Band bottom of a face-centred cubic array of quantum dots with space group F4̄3m

A particle in the infinite continuum has H = −∇²/(4π²) + V. The cell is spanned by perpendicular vectors of length 1, with extra translations (0, 1/2, 1/2), (1/2, 0, 1/2) and (1/2, 1/2, 0). With centres in fractional coordinates, V = −30 in a ball of radius 0.15 centred at (0, 0, 0); V = −15 in balls of radius 0.07 centred at (0.1, 0.1, 0.6), (0.1, 0.4, 0.9), (0.4, 0.1, 0.9) and (0.4, 0.4, 0.6); and V = 0 elsewhere. Bound its least energy E₀.

Bounds are rounded outwards (lower ones down, upper ones up), and each term in a sum's upper bound is rounded up. Percentage widths come from the printed numbers.

The balls fill f = 4×(4π/3)×0.15³ ≈ 0.05655 and 16×(4π/3)×0.07³ ≈ 0.022988 of the cell. So ⟨V⟩ ≈ −2.0413, its variance is σ² ≈ 51.90, and −30 ≤ E₀ ≤ −2.04. Wave vectors are listed in the reciprocal basis, so exp(2πi G·r) is periodic for integers G = (h, j, l) that are all even or all odd, and |G|² = h² + j² + l². The ground state is periodic, and every wave but the constant has kinetic energy t = |G|² ≥ 3. Temple's bound fails, since 3 − 30 doesn't exceed ⟨V⟩. Capping all those t at 3 lowers H to 3 + V minus 3 times the projector on the constant. So E is a lower bound if 3 + V − E is positive, with harmonic mean at least 3. At E = −27.19 that mean is 1/(0.05655/0.19 + 0.022988/15.19 + 0.920462/30.19) ≈ 3.034.

The Fourier coefficients are V(G) = Σ V f F S, where F = 3(sin x − x cos x)/x³ at x = 2π|G| × radius, and S is the mean of exp(−2πi G·r) over the centres. Let w sum |V(G)|² over a set of equivalent G, so that by Parseval the w total σ². Off the constant, H ≥ t − 30, so by the Schur complement any E below −27 with Σ w/(t − 30 − E) ≤ ⟨V⟩ − E is a lower bound. Try E = −27.61, with F and w calculated from unrounded values:

G | count | t | x | F | S | w | w/(t − 2.39) ≤
(1, 1, 1) | 8 | 3 | 1.63, 0.76 | 0.758, 0.943 | 1, −0.530 − 0.203i | 9.9476 | 16.308
(2, 0, 0) | 6 | 4 | 1.88, 0.88 | 0.687, 0.925 | 1, 0.309 | 9.5844 | 5.954
(2, 2, 0) | 12 | 8 | 2.67, 1.24 | 0.448, 0.854 | 1, 0.095 | 7.448 | 1.328
(3, 1, 1) | 24 | 11 | 3.13, 1.46 | 0.309, 0.803 | 1, 0.202 − 0.329i | 8.256 | 0.959
(2, 2, 2) | 8 | 12 | 3.26, 1.52 | 0.269, 0.786 | 1, 0.030 + 0.860i | 2.16 | 0.225
(4, 0, 0) | 6 | 16 | 3.77, 1.76 | 0.138, 0.723 | 1, −0.809 | 0.00623 | 0.001
(3, 3, 1) | 24 | 19 | 4.11, 1.92 | 0.065, 0.678 | 1, −0.077 − 0.532i | 0.577 | 0.035
(4, 2, 0) | 24 | 20 | 4.21, 1.97 | 0.045, 0.663 | 1, −0.25 | 0.00945 | 0.001

The remaining 13.9, or 27% of σ², has t ≥ 24 and adds at most 0.644. The total, 25.455, is under ⟨V⟩ − E ≥ 25.568, so E₀ ≥ −27.61, which is worse than −27.19.

Now keep all waves below t = Λ, and write [g] for a function's matrix in them. Schur's bound subtracts ([V²] − [V]²)/(Λ − 30 − E) from [V]. Capping the kinetic energy at Λ replaces [V] by [1/(Λ + V − E)]⁻¹ − Λ + E, since a positive g is at least [1/g]⁻¹. Either way, E is a lower bound if t plus that matrix has no eigenvalue below E.

waves | Λ | Ritz (upper) | Schur | capped | width/(⟨V⟩ − E₀) | time
1 | 3 | −2.04 | −28.94 | −27.19 | 124% | 6 ms
15 | 8 | −11.68 | −32.67 | −24.67 | 64% | 9 ms
59 | 16 | −20.35 | −27.74 | −23.29 | 15% | 19 ms
169 | 32 | −22.11 | −23.19 | −22.72 | 3.0% | 0.1 s
411 | 56 | −22.19 | −22.66 | −22.51 | 1.6% | 0.9 s
965 | 99 | −22.26 | −22.44 | −22.41 | 0.74% | 10 s

So −22.41 ≤ E₀ ≤ −22.26. The table's percentages take ⟨V⟩ − E₀ as 20.2187. From 169 waves on, the width falls about as Λ^−1.2. The Ritz state has kinetic energy 6.3, and 95% and 0.00010% of its weight in the two sets of balls, which fill 5.7% and 2.3%.

Second-order perturbation theory has Σw/t ≈ 3.316 + 2.396 + 0.931 + 0.751 + 0.180 + 0.0004 + 0.030 + 0.0005, plus at most 0.580. Its energy, in [−10.23, −9.64], is provably too high.

At other strengths:

V scaled by | ⟨V⟩ | capped, one wave | E₀ from 411 waves
−1 | 2.04 | 0.21 | [0.543, 0.571]
0.25 | −0.51 | −4.78 | [−2.354, −2.315]
1 | −2.04 | −27.19 | [−22.51, −22.19]
4 | −8.17 | −117.18 | [−111.4, −110.2]